Ground state of 12 particles with the Yukawa repulsion exp(−r)/r on a ring torus

12 identical classical particles lie on the torus (ρ − 1.25)² + z² = 1 (ρ is the distance from the z axis). Each of the 66 pairs adds v = exp(−r)/r, with r the straight-line distance. Enclose the lowest energy E₀ over all configurations.

Bounds are rounded outwards (lower ones down, upper ones up). Gaps come from the printed bounds.

The tangent in r² at r = 3.32 gives v ≥ 0.03441 − 0.002134r² (rounded outwards). All points lie in a ball of squared radius 5.0625, so Σ_pairs r² ≤ 729, and E₀ ≥ 0.71. A regular 12-gon at ρ = 2.25 has the distances 1.165, 2.25, 3.182, 3.897, 4.347, 4.5. Unrounded, they give v = 0.268, 0.0468, 0.0130, 0.00521, 0.00298, 0.00247, so E₀ ≤ 4.05.

The best of 600 numerical descents (point group D2d), with its particles grouped by place on the meridian, and with distances and energies from the unrounded positions:
particles | ρ | z | azimuths φ (°) | nearest r | Σv within
4 | 1.697 | 0.895 | 0 83 180 263 | 1.802 | 0.175950
4 | 2.237 | −0.16 to 0.16 | 41 131 221 311 | 1.818 | 0.057425
4 | 1.697 | −0.895 | 90 173 270 353 | 1.802 | 0.175950
Pairs between rows add 0.751006 (1 with 2), 0.522756 (1 with 3), 0.751006 (2 with 3). The total, verified and rounded up, gives E₀ ≤ 2.43410.

Let K(x, x′) = Σ_m K_m(s, s′) cos m(φ − φ′), s being the place on the meridian. If each K_m is a positive semidefinite form in a few functions of s, then Σ_ij K, with i = j included, is a sum of squares. Subtracting it and sharing the one-body terms among the pairs gives E₀ ≥ 66 min [v − 2K(x, x′) + W(x) + W(x′)] with W = −K(x, x)/11. With functions adapted to the trial configuration above, a semidefinite program picks K at sampled positions, and the minimum is then bounded rigorously on small cells that cover all positions. Its dual, the relaxed optimum, is a pair distribution that no configuration need have. The table gives its (uncertified) particle count and mean z in zones cut midway between the rows above, omitting zones with under 0.01 and merging neighbours whose means nearly coincide. Gaps are relative to 12a|v′(a)| = 3.09, with a = 1.80 the median nearest distance.
functions for m = 0, 1, … | relaxed optimum | lower bound | gap | seconds
4 1 1 | 6.03 at 0.68, 5.97 at −0.71 | 1.441 | 32% | 4.7
4 3 2 1 | 2.47 at 0.75, 7.85 at −0.06, 1.68 at −0.83 | 2.092 | 11% | 5.6
6 5 3 2 2 1 | 4.88 at 0.8, 2.45 at −0.05, 4.67 at −0.81 | 2.4055 | 0.93% | 7.4
10 7 5 4 4 3 2 1 | 4.79 at 0.82, 2.41 at ≈0, 4.8 at −0.82 | 2.43276 | 0.043% | 9.8
12 11 9 7 6 5 4 3 3 2 1 1 | 4.04 at 0.89, 3.92 at ≈0, 4.04 at −0.89 | 2.43314 | 0.031% | 11

A harmonic costs nothing on a thin ring where its own sum vanishes. On the trial's first row of 4, the unrounded angles give Σ_ij cos m(φ − φ′) = 0, 0.26, 0, 14.99, 0, 2.22, 0, 12.21, 0, 5.64, 0 for m = 1 to 11. Most of the best kernel's gap of 0.00096 is lost in passing from sampled positions to whole cells.

In all, 2.43314 ≤ E₀ ≤ 2.43410, a gap of 0.031% against the tangent's 56%.